Cutting a C₂₄H₁₈ dication with four hexagons into fragments: lower bounds in the Hubbard model

The neutral parent is C₂₄H₁₈, with the SMILES C(=C(c1ccccc1)c1ccc2ccccc2c1)c1ccccc1. Its 24 carbons, numbered in that order, have one π orbital each, and the 27 bonds are 1–2–…–8, 9–10–…–18, 19–20–21–22–23–24, 1–19, 2–9, 3–8, 9–18, 12–17 and 19–24. The Hamiltonian is H = −t Σ hᵢⱼ + U Σ nᵢ↑nᵢ↓, where hᵢⱼ = Σσ (c†ᵢσ cⱼσ + h.c.) hops along a bond. Here t = 1 and U = 2, so energies are in units of t.

We bound E₀, the lowest energy of this finite lattice model with 22 π electrons, using interacting pieces of at most six atoms.

Bounds are rounded outwards (lower ones down, upper ones up, after a tiny safety margin that can shift even round values), unless marked “about”. Gaps and percentages come from the printed numbers.

From above, the best determinant found, which breaks spin symmetry with |n↑ − n↓| up to 0.17, gives −22.009 and a matrix-product state of bond dimension 300 gives E₀ ≤ −23.484, with a hopping energy of −30.7. For a lower bound, put xᵢ = nᵢ − 1 and qᵢ = xᵢ²/2. Since Σxᵢ = −2, the on-site terms equal 2Σqᵢ − 2, and any multiple μ(Σxᵢ + 2) can be subtracted. If H is cut into pieces, E₀ is at least the sum of their lowest eigenvalues, each taken over all electron numbers N and spins S (Anderson's bound).

Start with the bonds. Each term is shared equally among those of the 27 pieces that contain it. Here μ = −2.4, which leaves a constant of 2.8. Like pieces share a row.

piece | how many | N, S | energy ≥
−h₁₂ + q₁ + (2/3)q₂ + 1.2x₁ + 0.8x₂ | 12 | 2, 0 | −1.653
−h₂₃ + (2/3)(q₂ + q₃) + 0.8(x₂ + x₃) | 3 | 2, 0 | −1.695
−h₄₅ + q₄ + q₅ + 1.2(x₄ + x₅) | 12 | 1, 1/2 | −1.701

So E₀ ≥ 2.8 − 12×1.653 − 3×1.695 − 12×1.701 = −42.533. The pieces' ground states disagree: ⟨q₄⟩ is 0.206 in {3, 4} but 0.250 in {4, 5} (the symmetry-averaged trial state has 0.183). Moving a little of a term to the piece where it contributes the higher energy raises the sum.

The next table tunes the shares, then adds a free-electron piece that spans the whole graph (its minimum is −Σ|one-electron levels|), and then lets overlapping pieces trade terms Sᵢ·Sⱼ, xᵢxⱼ and longer hops that cancel in the sum. Each entry has its own tuned μ. A linking piece is a bond that those rings miss, with its neighbours if that makes at most six.

pieces | how many | atoms in each | equal | tuned | free piece | trades | gap/hopping energy | seconds
bonds | 27 | 2 | −41.34 | −41.17 | −29.74 | −29.74 | 20% | 2.2
stars (an atom and its neighbours) | 24 | 3–4 | −28.51 | −27.04 | −26.60 | −26.01 | 8.2% | 5.5
connected triples | 36 | 3 | −30.60 | −29.71 | −27.33 | −26.65 | 10% | 6.2
hexagons with linking pieces | 8 | 5–6 | −26.86 | −25.39 | −25.01 | −24.56 | 3.5% | 27
connected sets of four | 54 | 4 | −30.45 | −26.45 | −26.13 | −25.21 | 5.6% | 37
bonds with all their neighbours | 27 | 4–6 | −28.63 | −26.19 | −25.92 | −24.76 | 4.2% | 33

For the hexagons with linking pieces, the three steps remove 44%, 11% and 13% of the equal shares' gap. Without the free piece, the tuned bonds do worse than simply dropping U, which gives about −32.16.

Here is a whole certificate on the hexagons with linking pieces, with the shares from the column “tuned” rounded. Here μ = −1. A piece's slack is its mean in the trial state less its bound.

piece | copies | N, S | energy ≥ | slack
−0.2(h₁₂ + h₂₉ + h₃₄ + h₃₈) − 0.5h₂₃ + 0.1(q₁ + q₄ + q₈ + q₉) + 0.6q₂ + 0.9q₃ + 0.3x₂ + 0.2x₃ | 1 | 6, 0 | −1.149 | 0.186
−0.2(h₁₂ + h₂₃) − 0.5h₂₉ − 0.3(h₉,₁₀ + h₉,₁₈) + 0.1(q₁ + q₃ + q₁₈) + 0.7q₂ + q₉ + 0.2q₁₀ + 0.3(x₂ + x₉) | 1 | 6, 0 | −1.321 | 0.205
−0.4h₁₂ − 0.2h₁,₁₉ − 0.3(h₂₃ + h₂₉) + 0.5q₁ + 0.6q₂ + 0.1q₁₉ + 0.3(x₁ + x₂) + 0.1x₁₉ | 1 | tie, 4 to 6 electrons | −1.257 | 0.174
−0.2h₁₂ − 0.8h₁,₁₉ − 0.4(h₁₉,₂₀ + h₁₉,₂₄) + 1.3q₁ + 0.1q₂ + 1.4q₁₉ + 0.7x₁ + 0.1x₂ + 0.5x₁₉ | 1 | tie, 3 to 5 electrons | −1.722 | 0.153
−0.8(h₃₄ + h₃₈) − (h₄₅ + h₅₆ + h₆₇ + h₇₈) + q₃ + 1.9(q₄ + q₈) + 2(q₅ + q₆ + q₇) + 0.8x₃ + x₄ + x₅ + x₆ + x₇ + x₈ | 1 | 5, 1/2 | −5.180 | 0.123
−0.7(h₉,₁₀ + h₉,₁₈) − (h₁₀,₁₁ + h₁₁,₁₂ + h₁₇,₁₈) − 0.5h₁₂,₁₇ + 0.9q₉ + 1.8q₁₀ + 2q₁₁ + 1.1(q₁₂ + q₁₇) + 1.9q₁₈ + 0.7x₉ + x₁₀ + x₁₁ + x₁₈ + 0.4(x₁₂ + x₁₇) | 1 | 5, 1/2 | −4.819 | 0.687
−(h₁₂,₁₃ + h₁₃,₁₄ + h₁₄,₁₅ + h₁₅,₁₆ + h₁₆,₁₇) − 0.5h₁₂,₁₇ + 0.9(q₁₂ + q₁₇) + 2(q₁₃ + q₁₄ + q₁₅ + q₁₆) + 0.6(x₁₂ + x₁₇) + x₁₃ + x₁₄ + x₁₅ + x₁₆ | 1 | 5, 1/2 | −5.313 | 0.470
−0.6(h₁₉,₂₀ + h₁₉,₂₄) − (h₂₀,₂₁ + h₂₁,₂₂ + h₂₂,₂₃ + h₂₃,₂₄) + 0.5q₁₉ + 2(q₂₀ + q₂₁ + q₂₂ + q₂₃ + q₂₄) + 0.4x₁₉ + x₂₀ + x₂₁ + x₂₂ + x₂₃ + x₂₄ | 1 | 5, 1/2 | −4.784 | 0.062

So E₀ ≥ −1.149 − 1.321 − 1.257 − 1.722 − 5.180 − 4.819 − 5.313 − 4.784 = −25.545. The slacks add up to 2.060, which is this certificate's gap up to rounding, and 33% of that lies in the piece on {9, 10, 11, 12, 17, 18}. The best entry in the table of all the cuts gives −24.56 ≤ E₀ ≤ −23.484.